Handy–Bessis bounds for the well 0.25x⁸ + x⁶ + 6x⁴ + 0.5x²

A particle on the whole line has H = ½p² + V, with V = 0.25x⁸ + x⁶ + 6x⁴ + 0.5x² and ħ = m = 1. Bound the lowest level, E₀.

Bounds, including derived ones, are rounded outwards (lower ones down, upper ones up). Widths come from the printed numbers.

The lowest state has no node, so μₜ = ∫xᵗψ dx are the moments of a positive measure. For a test function h, (H − E)h = R with
  R = −0.5h″ + (0.25x⁸ + x⁶ + 6x⁴ + 0.5x² − E)h.
At E = E₀, ∫Rψ dx = 0. Taking h = xᵗ for even t gives
  0.25μₜ₊₈ + μₜ₊₆ + 6μₜ₊₄ + 0.5μₜ₊₂ − Eμₜ − 0.5t(t − 1)μₜ₋₂ = 0
With μ₀ = 1, in terms of E, μ₂, μ₄ and μ₆,
  μ₈ = 4E − 2μ₂ − 24μ₄ − 4μ₆
  μ₁₀ = 4 − 16E + 8μ₂ + 4Eμ₂ + 94μ₄ − 8μ₆
  μ₁₂ = −16 − 32E + 40μ₂ − 16Eμ₂ + 200μ₄ + 4Eμ₄ + 126μ₆
  μ₁₄ = −32 + 504E − 348μ₂ − 32Eμ₂ − 2948μ₄ − 16Eμ₄ − 304μ₆ + 4Eμ₆
  μ₁₆ = 504 − 1216E + 16E² + 416μ₂ + 496Eμ₂ + 6804μ₄ − 128Eμ₄ − 1680μ₆ − 32Eμ₆

Their Hankel matrix must be positive. For instance,
  μ₄μ₈ − μ₆² = 4Eμ₄ − 2μ₂μ₄ − 24μ₄² − 4μ₄μ₆ − μ₆² ≥ 0
  μ₆μ₁₀ − μ₈² = −16E² + 16Eμ₂ + 192Eμ₄ + 4μ₆ + 16Eμ₆ − 4μ₂² − 96μ₂μ₄ − 8μ₂μ₆ + 4Eμ₂μ₆ − 576μ₄² − 98μ₄μ₆ − 24μ₆² ≥ 0
Where that fails, some h has R > 0, which the integral above forbids at E₀. At E = 1.1,
  h = x⁴ − 3x² + 2.65
  h″ = 12x² − 6
  R = 0.25x¹² + 0.25x¹⁰ + 3.6625x⁸ − 14.85x⁶ + 13.3x⁴ − 1.375x² + 0.085
R is positive, with minimum 0.047 at x ≈ ±0.239. As h > 0 too, the local energy E + R/h exceeds E, and E₀ > 1.1 (Barta).
At E = 1.5,
  h = x⁶ − 6x⁴ + 12.4x² − 8.4
  h″ = 30x⁴ − 72x² + 24.8
  R = 0.25x¹⁴ − 0.5x¹² + 3.1x¹⁰ − 25.2x⁸ + 61.5x⁶ − 50.2x⁴ + 13.2x² + 0.2
R is positive, with minimum 0.20 at x = 0. Here h changes sign at x ≈ ±1.20. Kept only where h < 0, so that hR < 0, the test function is a trial state of energy below E, so E₀ < 1.5.
The table has the best bounds found as more moments are used, each with an exactly checked h. Diagonalization guides the search for E. The interval's width is relative to the first excitation energy, E₁ − E₀ ≈ 3.41.

moments up to | largest parity block | E₀ | width | seconds
x⁸ | 3 | ≥ −0.1 | — | 0.02
x¹⁰ | 3 | ≥ −0.1 | — | 0.03
x¹² | 4 | ≥ 1.17 | — | 0.03
x¹⁴ | 4 | [1.17, 1.45] | 0.082 | 0.04
x¹⁶ | 5 | [1.21, 1.42] | 0.062 | 0.04
x²⁰ | 6 | [1.315, 1.3379] | 0.0067 | 0.05
x²⁴ | 7 | [1.3351, 1.3375] | 7.0×10⁻⁴ | 0.06
x²⁸ | 8 | [1.335817, 1.33596] | 4.2×10⁻⁵ | 0.08
x³² | 9 | [1.335821, 1.3358391] | 5.3×10⁻⁶ | 0.08
x⁴⁰ | 11 | [1.33583591, 1.33583598] | 2.1×10⁻⁸ | 0.1

Any positive factor may multiply both the measure and the test function, which changes the recursion. With moments up to x¹⁴, and factors scaled to the diagonalized state's size:

factor | E₀ | width
exp(−0.7x²) | [1.26, 1.57] | 0.091
exp(−2x²) | [1.26, 1.359] | 0.029
exp(−4x²) | [1.319, 1.57] | 0.074
exp(−x⁴) | ≤ 2.1 | —
exp(−2x⁴) | ≤ 1.68 | —
exp(−6x⁴) | ≤ 2.1 | —

With the factor exp(−2x²),
  R = −0.5h″ + 4xh′ + (0.25x⁸ + x⁶ + 6x⁴ − 7.5x² + 2 − E)h
  0.25μₜ₊₈ + μₜ₊₆ + 6μₜ₊₄ − 7.5μₜ₊₂ + [2(2t + 1) − E]μₜ − 0.5t(t − 1)μₜ₋₂ = 0
At E = 1.23,
  h = x⁶ − 10x⁴ + 30x² + 40
  h′ = 6x⁵ − 40x³ + 60x
  h″ = 30x⁴ − 120x² + 60
  R = 0.25x¹⁴ − 1.5x¹² + 3.5x¹⁰ − 27.5x⁸ + 319.77x⁶ − 167.7x⁴ + 23.1x² + 0.8
R is positive, with minimum 0.80 at x = 0. Also h > 0, so E₀ > 1.23.
At E = 1.43,
  h = x⁴ − 1.2x² − 2
  h′ = 4x³ − 2.4x
  h″ = 12x² − 2.4
  R = 0.25x¹² + 0.7x¹⁰ + 4.3x⁸ − 16.7x⁶ + 13.57x⁴ − 1.284x² + 0.06
R is positive, with minimum 0.028 at x ≈ ±0.229. Here h changes sign at x ≈ ±1.46, so E₀ < 1.43.

moments up to | E₀ with this factor | width | seconds
x⁸ | ≥ −0.2 | — | 0.02
x¹⁰ | [1.15, 2.4] | 0.37 | 0.03
x¹² | [1.15, 1.41] | 0.076 | 0.04
x¹⁴ | [1.26, 1.359] | 0.029 | 0.04
x¹⁶ | [1.3329, 1.359] | 0.0077 | 0.04
x²⁰ | [1.3340, 1.33597] | 5.8×10⁻⁴ | 0.05
x²⁴ | [1.335823, 1.33597] | 4.3×10⁻⁵ | 0.06
x²⁸ | [1.335827, 1.3358376] | 3.1×10⁻⁶ | 0.08
x³² | [1.33583575, 1.3358365] | 2.2×10⁻⁷ | 0.09

Together, these bounds put E₀ in [1.33583591, 1.33583598]. E₀ is concave in the coefficient of x⁶ in V, with slope ⟨x⁶⟩. The same method gives E₀ ≥ 1.3254796 at 0.7 and E₀ ≥ 1.3458327 at 1.3. The chords to E₀ ≤ 1.33583598 at 1 put ⟨x⁶⟩ in [0.0333, 0.0346], and diagonalization gives 0.0339.

Perturbation theory about the oscillator 8x², whose lowest state is exp(−2x²), multiplies that state by 1 + h₁ + h₂ + …, with
  h₁ = (10167x² − 6924x⁴ − 832x⁶ − 128x⁸)/16384
  h₂ = (2547307980x² + 7014286755x⁴ − 10994135880x⁶ + 4390097040x⁸ + 1193832192x¹⁰ + 284892160x¹² + 24330240x¹⁴ + 1720320x¹⁶)/56371445760
Its partial sums, of the terms as rounded, compare with the best bounds on E₀ as follows.

order | energy term | sum | (sum − nearer bound)/(E₁ − E₀)
0 and 1 | 22601/16384 ≈ 1.37946 | 1.37946 | 0.013
2 | ≈ −0.04519 | 1.33427 | −4.6×10⁻⁴
3 | ≈ 0.00991 | 1.34418 | 0.0024
4 | ≈ −0.03341 | 1.31077 | −0.0074
5 | ≈ 0.13343 | 1.44420 | 0.032
6 | ≈ −0.76580 | 0.67840 | −0.19

Let E* be the lowest level for odd states. With test functions x exp(−2x²) h,
  R = −0.5h″ + (4x − x⁻¹)h′ + (0.25x⁸ + x⁶ + 6x⁴ − 7.5x² + 6 − E)h
  0.25μₜ₊₈ + μₜ₊₆ + 6μₜ₊₄ − 7.5μₜ₊₂ + [2(2t + 3) − E]μₜ − 0.5t(t + 1)μₜ₋₂ = 0
  μ₈ = −24 + 4E + 30μ₂ − 24μ₄ − 4μ₆
  μ₁₀ = 108 − 16E − 176μ₂ + 4Eμ₂ + 126μ₄ − 8μ₆
  μ₁₂ = 144 − 32E + 24μ₂ − 16Eμ₂ − 16μ₄ + 4Eμ₄ + 158μ₆
At E = 4.5,
  h = x⁶ − 6x⁴ + 7x² + 15
  h′ = 6x⁵ − 24x³ + 14x
  h″ = 30x⁴ − 72x² + 14
  R = 0.25x¹⁴ − 0.5x¹² + 1.75x¹⁰ − 32.75x⁸ + 127.5x⁶ − 88.5x⁴ + 14x² + 1.5
R is positive, with minimum 0.18 at x ≈ ±0.669. Also h > 0, so E* > 4.5.
At E = 4.86,
  h = x⁴ − 0.84x² − 2
  h′ = 4x³ − 1.68x
  h″ = 12x² − 1.68
  R = 0.25x¹² + 0.79x¹⁰ + 4.66x⁸ − 14.54x⁶ + 11.44x⁴ − 2.6776x² + 0.24
R is positive, with minimum 0.048 at x ≈ ±0.407. Here h changes sign at x ≈ ±1.38, so E* < 4.86.
Moments up to x³² put E* in [4.7467903, 4.7467923], and E* − E₀ in [3.41095432, 3.41095639].